Ground-state conditions on ⟨Z⟩ for the spin-1/2 XXZ model in a field on the simplex-decorated hyperhoneycomb lattice, J = (0.5, 0.3, 0.4, 1), Δ = 3, h = 2.5

Spins 1/2 with Pauli matrices X, Y, Z sit on the infinite hyperhoneycomb lattice with every site replaced by a fully connected group of sites, one for each of its bonds. Its 3D cell has twelve sites (A1 to A8, B1 to B4), and B4(0,0,−1) is B4 shifted by (0,0,−1) cells. Each cell's 18 bonds form four symmetry classes:
class 1, J₁ = 0.5: A1–B1, A2–B2, A3–B1, A4–B3, A5–B3, A6–B4, A7–B2, A8–B4 (making three-site paths)
class 2, J₂ = 0.3: A1–A3, A2–A7, A4–A5, A6–A8 (making dimers)
class 3, J₃ = 0.4: B1–B3, B2–B4(0,0,−1) (making dimers)
class 4, J₄ = 1: A1–A2, A3–A7(0,1,0), A4–A6, A5–A8(−1,0,0) (making dimers)
H = Σ J (XᵢXⱼ + YᵢYⱼ + Δ ZᵢZⱼ) − h Σ Zᵢ counts each bond once, with Δ = 3 and h = 2.5. Bound m(A), the mean of ⟨Z⟩ over the A sites, from both sides, for every periodic state that has the least energy per site, e.

Bounds and ranges are rounded outwards (lower ends down, upper ends up), and a tiny safety margin can shift even round values. Widths and percentages come from the printed numbers.

Let t₁, t₂, t₃, t₄ be the means of ⟨XX + YY⟩ over each class, z₁, z₂, z₃, z₄ those of ⟨ZZ⟩ over each class and m(A), m(B) those of ⟨Z⟩ over each letter's sites. Then e = (1/3)t₁ + 0.1 t₂ + (1/15)t₃ + (1/3)t₄ + z₁ + 0.3 z₂ + 0.2 z₃ + z₄ − (5/3)m(A) − (5/6)m(B). Averaged over spin rotations about z, a bond has ⟨XX⟩ = ⟨YY⟩ = t/2. A ground state is stationary, ⟨[H, O]⟩ = 0 for any local O. It is also stable, ⟨P†[H, P]⟩ ≥ 0, as no local operator P can lower its energy (Bratteli–Kishimoto–Robinson). Both conditions are linear in the state, so they survive averaging over symmetries.

Call A1 site 0 and its neighbours B1, A3, A2 sites 1 to 3. Then
  [H, X₀]/2i = −2.5 Y₀ + 1.5 Y₀Z₁ + 0.9 Y₀Z₂ + 3Y₀Z₃ − 0.5 Z₀Y₁ − 0.3 Z₀Y₂ − Z₀Y₃
  [H, Y₀]/2i = 2.5 X₀ − 1.5 X₀Z₁ − 0.9 X₀Z₂ − 3X₀Z₃ + 0.5 Z₀X₁ + 0.3 Z₀X₂ + Z₀X₃
For P = aX₀ + ibY₀, stability reads a²(2.5 m(A) − 1.5 z₁ − 0.9 z₂ − 3z₄ − 0.25 t₁ − 0.15 t₂ − 0.5 t₄) + 2ab(−2.5 + 1.5 m(B) + 3.9 m(A)) + b²(2.5 m(A) − 1.5 z₁ − 0.9 z₂ − 3z₄ − 0.25 t₁ − 0.15 t₂ − 0.5 t₄) ≥ 0 for all real a and b. In particular a = ±b gives 12.8 m(A) − 3z₁ − 1.8 z₂ − 6z₄ − 0.5 t₁ − 0.3 t₂ − t₄ − 5 + 3m(B) ≥ 0 and −2.8 m(A) − 3z₁ − 1.8 z₂ − 6z₄ − 0.5 t₁ − 0.3 t₂ − t₄ + 5 − 3m(B) ≥ 0.
Stationarity of Y₀X₁, with equivalent strings merged and B3 as site 4, is
  0.5 m(A) − 0.5 m(B) + 0.9 ⟨X₀X₁Z₂⟩ − 3⟨X₀X₁Z₃⟩ + 1.2 ⟨Y₀Y₁Z₄⟩ − 0.5 ⟨Y₀Z₁Y₂⟩ − 0.4 ⟨Y₀Z₁Y₄⟩ + ⟨Z₀X₁X₃⟩ = 0.

Any state bounds e from above. These repeat a unit along the given cell vectors, perhaps with commuting or disjoint gates on top, so that interval arithmetic can evaluate them on the infinite lattice.
optimized unit | repeated by | e ≤
24 unentangled spins | (1,1,−2) (1,0,0) (0,1,0) | −1.925 + 10⁻⁶
twelve spins with 18 commuting gates exp(−iθSᶻSᶻ), one a bond, in local axes | (1,0,0) (0,1,0) (0,0,1) | −2.3087
two 12-site clusters | (1,1,0) (1,0,−1) (1,−1,0) | −2.3945
two 12-site clusters joined by four 4-site gates | (1,1,0) (1,0,−1) (1,−1,0) | −2.4234

The matrix ⟨P†Q⟩ over any list of operators is positive semidefinite in every state. A ground state averaged over symmetries keeps its energy, so entries can be equated under translations and 16 point operations, and many vanish or coincide by spin symmetries and time reversal. Optimizing over the remaining entries, or moments, is a semidefinite program, whose dual certificate is verified in interval arithmetic. Lists are centred on A1 and B1, with 1 included, and reach is the sum of an operator's sites' distances from the centre, in bonds. This positivity uses X, Y, Z to reach 3 (42+42); H's own bond strings to reach 5 (45+45); other Pauli strings on bonds to reach 4 (54+54); products of spins two steps apart to reach 2 (54+54). Stability uses X, Y, Z to reach 3 (42+42); bond strings to reach 2 (36+36). The equations come from those short products O of two listed operators whose commutator needs no new moment. Each row minimizes and maximizes m(A), and also e where no trial energy is assumed.
row | constraints | moments | equations | m(A) | width, of the possible 2 | e | seconds for m(A)
1 | positivity, and e at most the unentangled state's | 994 | 0 | −0.187 to 0.508 | 35% | ≥ −2.4948 | 1
2 | positivity, and e at most the best trial state's | 994 | 0 | −0.025 to 0.159 | 9.2% | ≥ −2.4948 | 1
3 | positivity and stationarity, with no trial state | 994 | 49 | −1.000 to 1.000 | 100% | −2.4919 to 5.0001 | 1
4 | row 3, and stability for P on one site | 994 | 49 | −0.266 to 0.879 | 57% | −2.4919 to −0.5830 | 1
5 | row 3, and stability for sums of one-site operators | 1078 | 61 | −0.187 to 0.779 | 48% | −2.4919 to −0.6874 | 2
6 | row 5, with bond strings in those sums | 1422 | 121 | −0.005 to 0.279 | 14% | −2.4919 to −1.9157 | 3
7 | row 6 without stationarity | 1422 | 0 | −0.011 to 0.308 | 16% | −2.4948 to −1.8714 | 4
8 | row 6, and e at most the best trial state's | 1422 | 121 | 0.002 to 0.106 | 5.2% | ≥ −2.4919 | 3
9 | row 8 with longer lists | 3523 | 252 | 0.008 to 0.084 | 3.8% | ≥ −2.4743 | 45

Row 9 takes X, Y, Z to reach 5 (102+102); H's own bond strings to reach 6 (51+51); other Pauli strings on bonds to reach 5 (90+90); products of spins two steps apart to reach 3 (72+72); three-spin products to reach 2 (81+81) for positivity and X, Y, Z to reach 4 (66+66) for stability. The trial energy alone (row 2) leaves a window of 0.184, stability and stationarity alone (row 6) leave 0.284, and together (row 8) they leave 0.104. With no wavefunction at all, the conditions prove e ≤ −1.9157, which is weaker than even the unentangled state.

The rows' certificates aren't printed. Row 9 gives the best lower bound on e, and a trial state the best upper one. So −2.4743 ≤ e ≤ −2.4234, which is 0.4984 to 0.5493 below the unentangled state's −1.925. Diagonalizing 12 sites with periods (1,0,0) (0,1,0) (0,0,1) gives an uncertified −2.4438.
The result is 0.008 ≤ m(A) ≤ 0.084, from row 9. The unentangled state has 0.000, which is ruled out, and the best trial state has 0.031. Row 8 also bounds other symmetry-averaged means:
mean | proved range
t₁ | −0.661 to −0.156
t₂ | −0.271 to 0.215
t₃ | −1.135 to 0.211
XX on A1–A7 (2 steps apart) | −0.096 to 0.094
XX on A1–B2 (2 steps apart) | 0.031 to 0.202
XX on A1–A3(0,−1,0) (3 steps apart) | −0.155 to 0.158

At other fields, row 6 needs no trial state to give:
h | m(A) | e | width of e's range, relative to its lower end
1 | −0.019 to 0.112 | −2.3603 to −1.7901 | 24%
1.5 | −0.013 to 0.168 | −2.3758 to −1.8156 | 24%
2 | −0.008 to 0.223 | −2.4182 to −1.8466 | 24%
3 | −0.001 to 0.340 | −2.5991 to −2.0116 | 23%
3.5 | 0.005 to 0.413 | −2.7477 to −2.1216 | 23%
4.5 | 0.025 to 0.400 | −3.0801 to −2.7207 | 12%